Two-dimensional C⁴⁺, odd under reflection: a lower bound from the local energy, built term by term

Electrons 1 and 2 move in the xy plane around a fixed nucleus of charge 6. Their distances from it are a and b, and from each other u, and ∇ acts on the coordinates of both. E is the lowest level with orbital angular momentum 0 whose spatial wave function is odd under y → −y. In units of 1/6 bohr and 36 hartree
  H = −∇²/2 + V, with V = −1/a − 1/b + 1/(6u).
A large variational calculation gives E ≈ −0.398651 (computed), and the continuum for this symmetry starts at −2/9 (the symmetry rules out s orbitals). The task is to prove a lower bound without a basis set.

Use Hylleraas's coordinates s = a + b, t = a − b and u. Let p = ab, and let c = (a² + b² − u²)/(2ab) be the cosine of the angle at the nucleus. So V = 1/(6u) − s/p, and the configurations are |t| ≤ u ≤ s. The Cartesian coordinates x₁, y₁, x₂, y₂ are measured from the nucleus. The lowest state is unique and has no nodes beyond those that its symmetry forces, so it is χ times a function of s, t and u that is even in t, where χ = x₁y₂ − y₁x₂. As ∇²χ = 0, ∇²(χf) = χΔf, where Δf = ∇²f + 2∇χ·∇f/χ. Then
  |∇s|² = 2, |∇t|² = 2, |∇u|² = 2, ∇s·∇t = 0, ∇s·∇u = s(1 − c)/u, ∇t·∇u = t(1 + c)/u, Δs = 3s/p, Δt = −3t/p, Δu = 6/u.

The local energy of φ = χ exp(−S) is
  W = Hφ/φ = V + ΔS/2 − |∇S|²/2.
For any state ψ of this form, integration by parts gives ⟨ψ|H − W|ψ⟩ = ∫|∇ψ − ψ∇φ/φ|²/2 ≥ 0, so E ≥ inf W (Barta's inequality). Here S must be finite inside the region. It may have cusps, but no kink across a surface, which would add a delta function to W. W is concave in the coefficients of S, so optimizing them is a convex problem with one constraint for each configuration, and only a few constraints are active. Adding a multiple of f to S changes W at the rate Δf/2 − ∇S·∇f. It can raise the best bound by at most its coefficient times the sum of these rates, weighted by the active constraints' Lagrange multipliers. Limits are for ε → 0⁺. Where W diverges, the constraint is that its leading coefficient is not negative, and the rates are those of that coefficient. The rates use the printed coefficients. Multipliers and optimized values are only computed. The multipliers add up to 1, apart from those where W diverges, and negligible ones are left out. “Proved” means that W ≥ the bound, with its denominators cleared, was verified rigorously for all configurations by Bernstein subdivision. Proved bounds are rounded down, and the gaps and their percentages come from the bounds and E as printed.

Start with S = αs + βu, for which
  W = (18β + 1)/(6u) − α² − β² − αβs(1 − c)/u + (3α − 2)s/(2p).
With β = 0 and α = 0.667, E ≥ −0.445 is proved, which leaves a gap of 0.046 to the computed E.
At the optimum, the active constraints are:
  (1) s = 2/ε, t = 1/ε, u = 1/ε (both far away, in line on the same side of the nucleus): W → −α² − β², multiplier 1
  (2) s = 5 + ε, t = 5, u = 5 (electron 2 at the nucleus, in line on the same side of the nucleus): εW → 3α − 2, multiplier 0.44

Each new term comes from a scan of simple ones, with constants sized from the variational wave function. Every candidate in turn is added, with all the coefficients roughly optimized, and one is picked by how much of the gap it closes, with a penalty for a long Δf. The other candidates shown are sampled afterwards, favouring those that gain, but leaving out any that beat it or nearly tie. Pairs of the candidates shown are tried too, though some may be skipped. A pair is kept only if it looks clearly better than those tried that include the term picked and have no tiny coefficient. The search also tries dropping a term that it added earlier, or changing any constant in it. These tries are reported only when they are adopted.

Round 1. About 90 candidates are tried for a term γf, including these:
  f = t²/s, Δf = 4/s + 4t²/s³ − 9t²/(sp).
  f = u², Δf = 16. It makes ε²W → −4γ² at s = 1/ε, t = 0, u = 1/ε, so γ = 0.
  f = t²/(30 + s + u), Δf = 4/(30 + s + u) − 6t²/(p(30 + s + u)) − 2t²(5 + 2c)/(u(30 + s + u)²) − 3st²/(p(30 + s + u)²) + 4st²(1 − c)/(u(30 + s + u)³) + 8t²/(30 + s + u)³.
  f = st²/(s² + t²), Δf = 4s(s⁴ − 13s²t² + 6t⁴)/((s² + t²)²(s² − t²)).
  f = ln(10 + a) + ln(10 + b), Δf = 3/(a(10 + a)) − 1/(10 + a)² + 3/(b(10 + b)) − 1/(10 + b)².
With all the coefficients optimized again:
  f | rates at (1), (2) | weighted sum | best γ | bound
  t²/s | 0.33, −9 | −3.6 | −0.0085 | −0.424
  t²/(30 + s + u) | 0.15, −0.80 | −0.20 | no gain (meaning under about 1% of what is left to gain)
  st²/(s² + t²) | 0.16, −1.5 | −0.5 | −0.033 | −0.428
  ln(10 + a) + ln(10 + b) | 0, 0.3 | 0.13 | 1.7 | −0.411
Keep ln(10 + a) + ln(10 + b), so that S = αs + βu + γ(ln(10 + a) + ln(10 + b)).
With γ = 1.7, β = −0.013 and α = 0.514, E ≥ −0.4112 is proved, which leaves a gap of 0.013.
At the optimum, the active constraints are:
  (1) s = 8.07, t = 5.43, u = 5.43 (in line on the same side of the nucleus): multiplier 0.52
  (2) s = 5, t = 0, u = 5 (in line on opposite sides of the nucleus): multiplier 0.48
Constraint (1) lies on u = t, where
  W = (18β + 1)/(6t) + 3γ/((10 + 0.5s + 0.5t)(s + t)) − γ/(2(10 + 0.5s + 0.5t)²) + 6γ/((20 + s − t)(s − t)) − 2γ/(20 + s − t)² + 2(3α − 2)s/(s² − t²) − (α + 0.5γ/(10 + 0.5s + 0.5t) + γ/(20 + s − t))² − (β + 0.5γ/(10 + 0.5s + 0.5t) − γ/(20 + s − t))².

Round 2. About 80 candidates are tried for a term δf, including these:
  f = t²/(2 + u), Δf = 4/(2 + u) − 6t²/(p(2 + u)) − 2t²(5 + 2c)/(u(2 + u)²) + 4t²/(2 + u)³.
  f = t²/(5 + s)³, Δf = 4/(5 + s)³ − 6t²/(p(5 + s)³) − 9st²/(p(5 + s)⁴) + 24t²/(5 + s)⁵.
  f = t²/u, Δf = −2t²(3 + 2c)/u³ + 4/u − 6t²/(up).
  f = t²/(20 + s)³, Δf = 4/(20 + s)³ − 6t²/(p(20 + s)³) − 9st²/(p(20 + s)⁴) + 24t²/(20 + s)⁵.
With all the coefficients optimized again:
  f | rates at (1), (2) | weighted sum | best δ | bound
  t²/(2 + u) | −1.5, 0.29 | −0.64 | −0.013 | −0.4044
  t²/(5 + s)³ | −0.0025, 0.002 | −0.00034 | −0.79 | −0.4110
  t²/u | −2.3, 0.4 | −1.0 | −0.011 | −0.4041
  t²/(20 + s)³ | −0.00031, 0.00013 | −0.000099 | −29 | −0.4091
Keep t²/u, so that S = αs + βu + γ(ln(10 + a) + ln(10 + b)) + δt²/u.
With δ = −0.01, γ = 0.6, β = −0.021 and α = 0.6, E ≥ −0.4044 is proved, which leaves a gap of 0.0057.
At the optimum, the active constraints are:
  (1) s = 4.05, t = 0, u = 3.38 (113° apart as seen from the nucleus): multiplier 0.69
  (2) s = 15.4, t = 11, u = 11 (in line on the same side of the nucleus): multiplier 0.31
Constraint (1) lies on t = 0, where
  W = −β²(s² − u²)/s² + 2(3α − 2)/s + (18β + 12δ + 1)/(6u) + 6γ/(s(10 + 0.5s)) − γ/(10 + 0.5s)² − (α + βu/s + γ/(10 + 0.5s))².

Round 3. About 80 candidates are tried for a term ηf, including these:
  f = t²/(5 + s)³.
  f = u²/(100 + s²), Δf = 16/(100 + s²) − 8s²(1 − c)/(100 + s²)² − 4u²/(100 + s²)² − 6s²u²/(p(100 + s²)²) + 16s²u²/(100 + s²)³.
  f = ln(100 + u²), Δf = 16/(100 + u²) − 8u²/(100 + u²)².
  f = su²/(50 + s² + t²).
With all the coefficients optimized again:
  f | rates at (1), (2) | weighted sum | best η | bound
  t²/(5 + s)³ | 0.0027, 0.00040 | 0.0020 | 0.88 | −0.4027
  u²/(100 + s²) | −0.00079, 0.049 | 0.015 | 0.18 | −0.4019
  ln(100 + u²) | 0.0049, 0.035 | 0.014 | 0.24 | −0.4020
  su²/(50 + s² + t²) | 0.10, 0.41 | 0.20 | 0.014 | −0.4021
Keep u²/(100 + s²), so that S = αs + βu + γ(ln(10 + a) + ln(10 + b)) + δt²/u + ηu²/(100 + s²).
With η = 0.18, δ = −0.01, γ = 0.56, β = −0.0356 and α = 0.6042, E ≥ −0.402 is proved, which leaves a gap of 0.0033.
At the optimum, the active constraints are:
  (1) s = 7.56, t = 3.92, u = 5.4 (70° apart as seen from the nucleus): multiplier 0.43
  (2) s = 4.43, t = 0, u = 2.75 (77° apart as seen from the nucleus): multiplier 0.33
  (3) s = 6.7, t = 3.8, u = 6.7 (in line on opposite sides of the nucleus): multiplier 0.2
  (4) s = 13.4, t = 8.7, u = 8.7 (in line on the same side of the nucleus): multiplier 0.04
  (5) s = ε, t = 0, u = ε (both at the nucleus, in line on opposite sides of the nucleus): εW → 6α + 3β + 3γ/5 + 2δ − 23/6, multiplier 0.0096

Round 4. About 80 candidates are tried for a term ζf, including these:
  f = t⁴/(5 + s)⁴, Δf = 24t²/(5 + s)⁴ − 12t⁴/(p(5 + s)⁴) − 12st⁴/(p(5 + s)⁵) + 40t⁴/(5 + s)⁶.
  f = t²u/(20 + s)², Δf = 2t²(5 + 2c)/(u(20 + s)²) + 4u/(20 + s)² − 6t²u/(p(20 + s)²) + 4st²(c − 1)/(u(20 + s)³) − 6st²u/(p(20 + s)³) + 12t²u/(20 + s)⁴.
  f = t²/(2 + u).
  f = t⁴/(2 + s)⁴, Δf = 24t²/(2 + s)⁴ − 12t⁴/(p(2 + s)⁴) − 12st⁴/(p(2 + s)⁵) + 40t⁴/(2 + s)⁶.
With all the coefficients optimized again:
  f | rates at (1), (2), (3), (4), (5) | weighted sum | best ζ | bound
  t⁴/(5 + s)⁴ | 0.0043, 0, 0.0023, 0.0067, 0 | 0.0026 | 0.019 | −0.4018
  t²u/(20 + s)² | −0.0026, 0.0092, −0.051, 0.041, 0 | −0.0066 | no gain
  t²/(2 + u) | −0.33, 0.42, −0.20, −0.95, 0 | −0.081 | −0.010 | −0.4014
  t⁴/(2 + s)⁴ | 0.016, 0, 0.011, 0.018, 0 | 0.0098 | 0.0093 | −0.4018
Keep t²/(2 + u), so that S = αs + βu + γ(ln(10 + a) + ln(10 + b)) + δt²/u + ηu²/(100 + s²) + ζt²/(2 + u).
With ζ = −0.01, η = 0.2, δ = −0.004, γ = 0.5, β = −0.0376 and α = 0.6093, E ≥ −0.4015 is proved, which leaves a gap of 0.0028.
At the optimum, the active constraints are:
  (1) s = 6.95, t = 2.89, u = 4.3 (60° apart as seen from the nucleus): multiplier 0.65
  (2) s = 5, t = 0, u = 5 (in line on opposite sides of the nucleus): multiplier 0.35
  (3) s = ε, t = 0, u = ε (both at the nucleus, in line on opposite sides of the nucleus): εW → 6α + 3β + 3γ/5 + 2δ − 23/6, multiplier 0.025
  (4) s = ε + ε², t = ε, u = ε (both at the nucleus, in line on the same side of the nucleus): ε²W → 3α + 0.3γ − 6δ − 2, multiplier 0.005
Constraint (2) lies on s = u, t = 0, where
  W = (36α + 18β + 12δ − 23)/(6u) + 6γ/(u(10 + 0.5u)) − γ/(10 + 0.5u)² + 8η/(100 + u²) − 22ηu²/(100 + u²)² + 8ηu⁴/(100 + u²)³ + 2ζ/(2 + u) − (α + β + γ/(10 + 0.5u) + 2ηu/(100 + u²) − 2ηu³/(100 + u²)²)².

Round 5. About 80 candidates are tried for a term κf, including these:
  f = ln(100 + u²).
  f = t²/s.
  f = t²/(30 + u²), Δf = 4/(30 + u²) − 6t²/(p(30 + u²)) − 8t²(3 + c)/(30 + u²)² + 16t²u²/(30 + u²)³.
  f = ln(3 + s + u), Δf = 6/(u(3 + s + u)) + 3s/(p(3 + s + u)) − 4/(3 + s + u)² − 2s(1 − c)/(u(3 + s + u)²).
  f = t²/(10 + u), Δf = 4/(10 + u) − 6t²/(p(10 + u)) − 2t²(5 + 2c)/(u(10 + u)²) + 4t²/(10 + u)³.
With all the coefficients optimized again:
  f | rates at (1), (2), (3), (4) | weighted sum | best κ | bound
  ln(100 + u²) | 0.028, −0.042, 0, 0 | 0.0035 | 0.15 | −0.40097
  t²/s | 0.065, 0.4, 2, −9 | 0.19 | 0.00092 | −0.40129
  t²/(30 + u²) | −0.028, 0.036, 0, 0 | −0.0056 | −0.026 | −0.40127
  ln(3 + s + u) | −0.014, −0.077, 3, 1 | 0.044 | 0.0080 | −0.40118
  t²/(10 + u) | −0.044, 0.13, 0, 0 | 0.017 | 0.0044 | −0.40133
Keep ln(100 + u²), so that S = αs + βu + γ(ln(10 + a) + ln(10 + b)) + δt²/u + ηu²/(100 + s²) + ζt²/(2 + u) + κ ln(100 + u²).
With κ = 0.15, ζ = −0.01, η = 0.09, δ = −0.003, γ = 0.64, β = −0.0406 and α = 0.5967, E ≥ −0.4011 is proved, which leaves a gap of 0.0024.
At the optimum, the active constraints are:
  (1) s = 7.86, t = 4.06, u = 5.63 (71° apart as seen from the nucleus): multiplier 0.54
  (2) s = 5.9, t = 1.2, u = 5.9 (in line on opposite sides of the nucleus): multiplier 0.24
  (3) s = 3.7, t = 0, u = 2.1 (69° apart as seen from the nucleus): multiplier 0.22
  (4) s = ε + ε², t = ε, u = ε (both at the nucleus, in line on the same side of the nucleus): ε²W → 3α + 0.3γ − 6δ − 2, multiplier 0.016
  (5) s = ε, t = 0, u = ε (both at the nucleus, in line on opposite sides of the nucleus): εW → 6α + 3β + 3γ/5 + 2δ − 23/6, multiplier 0.0069

Round 6. About 40 candidates are tried for a term νf, including these:
  f = t²/(10 + u).
  f = ln(3 + s + u).
  f = t²/(100 + u²), Δf = 4/(100 + u²) − 6t²/(p(100 + u²)) − 8t²(3 + c)/(100 + u²)² + 16t²u²/(100 + u²)³.
  f = u³/(2 + s)², Δf = 30u/(2 + s)² − 12su(1 − c)/(2 + s)³ − 6su³/(p(2 + s)³) + 12u³/(2 + s)⁴.
  f = t²/(2 + u)², Δf = 4/(2 + u)² − 6t²/(p(2 + u)²) − 4t²(5 + 2c)/(u(2 + u)³) + 12t²/(2 + u)⁴.
  f = u²/(s + u), Δf = 16/(s + u) − 4s(1 − c)/(s + u)² − 14u/(s + u)² − 3su²/(p(s + u)²) + 4su(1 − c)/(s + u)³ + 8u²/(s + u)³.
With all the coefficients optimized again:
  f | rates at (1), (2), (3), (4), (5) | weighted sum | best ν | bound
  t²/(10 + u) | −0.143, 0.100, 0.165, 0, 0 | −0.017 | −0.012 | −0.40087
  ln(3 + s + u) | −0.025, −0.081, 0.086, 1, 3 | 0.023 | 0.061 | −0.40043
  t²/(100 + u²) | −0.019, 0.012, 0.019, 0, 0 | −0.0032 | −0.085 | −0.40081
  u³/(2 + s)² | 0.345, −1.05, 0.549, 0, 0 | 0.055 | 0.0028 | −0.40090
  t²/(2 + u)² | −0.037, 0.031, 0.12, 0, 0 | 0.014 | 0.017 | −0.40083
  u²/(s + u) | 0.073, −0.51, 0.49, −0.75, 0.75 | 0.018 | 0.013 | −0.40082
Keep ln(3 + s + u), so that S = αs + βu + γ(ln(10 + a) + ln(10 + b)) + δt²/u + ηu²/(100 + s²) + ζt²/(2 + u) + κ ln(100 + u²) + ν ln(3 + s + u).
With ν = 0.06, κ = 0.22, ζ = −0.018, η = 0.08, δ = 0.0008, γ = 0.31, β = −0.05 and α = 0.6177, E ≥ −0.40049 is proved, which leaves a gap of 0.0018.
At the optimum, the active constraints are:
  (1) s = 4.69, t = 1.62, u = 2.58 (54° apart as seen from the nucleus): multiplier 0.24
  (2) s = 9.14, t = 5.22, u = 7.16 (82° apart as seen from the nucleus): multiplier 0.22
  (3) s = 3.5, t = 0, u = 2.5 (91° apart as seen from the nucleus): multiplier 0.2
  (4) s = 6.7, t = 3, u = 6.7 (in line on opposite sides of the nucleus): multiplier 0.15
  (5) s = 5, t = 0, u = 5 (in line on opposite sides of the nucleus): multiplier 0.12
  (6) s = 28.6, t = 21, u = 21 (in line on the same side of the nucleus): multiplier 0.07
  (7) s = ε + ε², t = ε, u = ε (both at the nucleus, in line on the same side of the nucleus): ε²W → 3α + 0.3γ − 6δ + ν − 2, multiplier 0.0061

Round 7. The term t²/u now adds little, as the others alone can reach −0.40048.
Drop it, so that S = αs + βu + γ(ln(10 + a) + ln(10 + b)) + ηu²/(100 + s²) + ζt²/(2 + u) + κ ln(100 + u²) + ν ln(3 + s + u).
With ν = 0.05, κ = 0.2, ζ = −0.0165, η = 0.09, γ = 0.34, β = −0.0485 and α = 0.6163, E ≥ −0.40052 is proved, which leaves a gap of 0.0019.
At the optimum, the active constraints are:
  (1) s = 8.9, t = 4.96, u = 6.54 (70° apart as seen from the nucleus): multiplier 0.31
  (2) s = 3.62, t = 0, u = 2.36 (81° apart as seen from the nucleus): multiplier 0.31
  (3) s = 6.9, t = 3.4, u = 6.9 (in line on opposite sides of the nucleus): multiplier 0.24
  (4) s = 4.8, t = 1.5, u = 2.7 (59° apart as seen from the nucleus): multiplier 0.1
  (5) s = 27, t = 20, u = 20 (in line on the same side of the nucleus): multiplier 0.04
  (6) s = ε + ε², t = ε, u = ε (both at the nucleus, in line on the same side of the nucleus): ε²W → 3α + 0.3γ + ν − 2, multiplier 0.0047

Round 8. About 70 candidates are tried for a term δf, including these:
  f = t²/(5 + u)², Δf = 4/(5 + u)² − 6t²/(p(5 + u)²) − 4t²(5 + 2c)/(u(5 + u)³) + 12t²/(5 + u)⁴.
  f = t²u/(2 + s)², Δf = 2t²(5 + 2c)/(u(2 + s)²) + 4u/(2 + s)² − 6t²u/(p(2 + s)²) + 4st²(c − 1)/(u(2 + s)³) − 6st²u/(p(2 + s)³) + 12t²u/(2 + s)⁴.
  f = t²/(5 + s)³.
  f = st²/(200 + s² + t²), Δf = 4s/(200 + s² + t²) − 3st²/(p(200 + s² + t²)) − 32st²/(200 + s² + t²)² − 6s³t²/(p(200 + s² + t²)²) + 6st⁴/(p(200 + s² + t²)²) + 16s³t²/(200 + s² + t²)³ + 16st⁴/(200 + s² + t²)³.
  f = t²/(10 + u²), Δf = 4/(10 + u²) − 6t²/(p(10 + u²)) − 8t²(3 + c)/(10 + u²)² + 16t²u²/(10 + u²)³.
  f = su, Δf = 2s(4 − c)/u + 3su/p. It makes ε²W → −δ² at s = 1/ε + 5, t = 0, u = 5, so δ = 0.
With all the coefficients optimized again:
  f | rates at (1), (2), (3), (4), (5), (6) | weighted sum | best δ | bound
  t²/(5 + u)² | −0.024, 0.037, 0.0032, 0.00094, −0.031, 0 | 0.0037 | 0.083 | −0.40032
  t²u/(2 + s)² | 0.023, 0.15, −0.23, 0.13, 0.59, 0 | 0.035 | no gain
  t²/(5 + s)³ | 0.00010, 0.0031, −0.00021, 0.0011, 0.00077, 0 | 0.0011 | 0.56 | −0.40007
  st²/(200 + s² + t²) | −0.11, 0.034, −0.059, 0.016, −0.14, 0 | −0.042 | −0.012 | −0.40028
  t²/(10 + u²) | −0.053, 0.13, 0.027, −0.012, −0.050, 0 | 0.027 | 0.0093 | −0.40035
Keep t²/(5 + s)³, so that S = αs + βu + γ(ln(10 + a) + ln(10 + b)) + ηu²/(100 + s²) + ζt²/(2 + u) + κ ln(100 + u²) + ν ln(3 + s + u) + δt²/(5 + s)³.
With δ = 0.6, ν = 0.06, κ = 0.2, ζ = −0.0194, η = 0.07, γ = 0.291, β = −0.0481 and α = 0.61981, E ≥ −0.40013 is proved, which leaves a gap of 0.0015.

In all, S = 0.61981s − 0.0481u + 0.291(ln(10 + a) + ln(10 + b)) + 0.07u²/(100 + s²) − 0.0194t²/(2 + u) + 0.2 ln(100 + u²) + 0.06 ln(3 + s + u) + 0.6t²/(5 + s)³
gives E ≥ −0.40013. The gap is 3.2% of the first one, and 0.84% of the binding energy. Optimized, all the terms give −0.40007, and leaving out one that was added earlier would give:
  without ln(10 + a) + ln(10 + b): −0.4043
  without u²/(100 + s²): −0.40025
  without t²/(2 + u): −0.4061
  without ln(100 + u²): −0.4012
  without ln(3 + s + u): −0.4008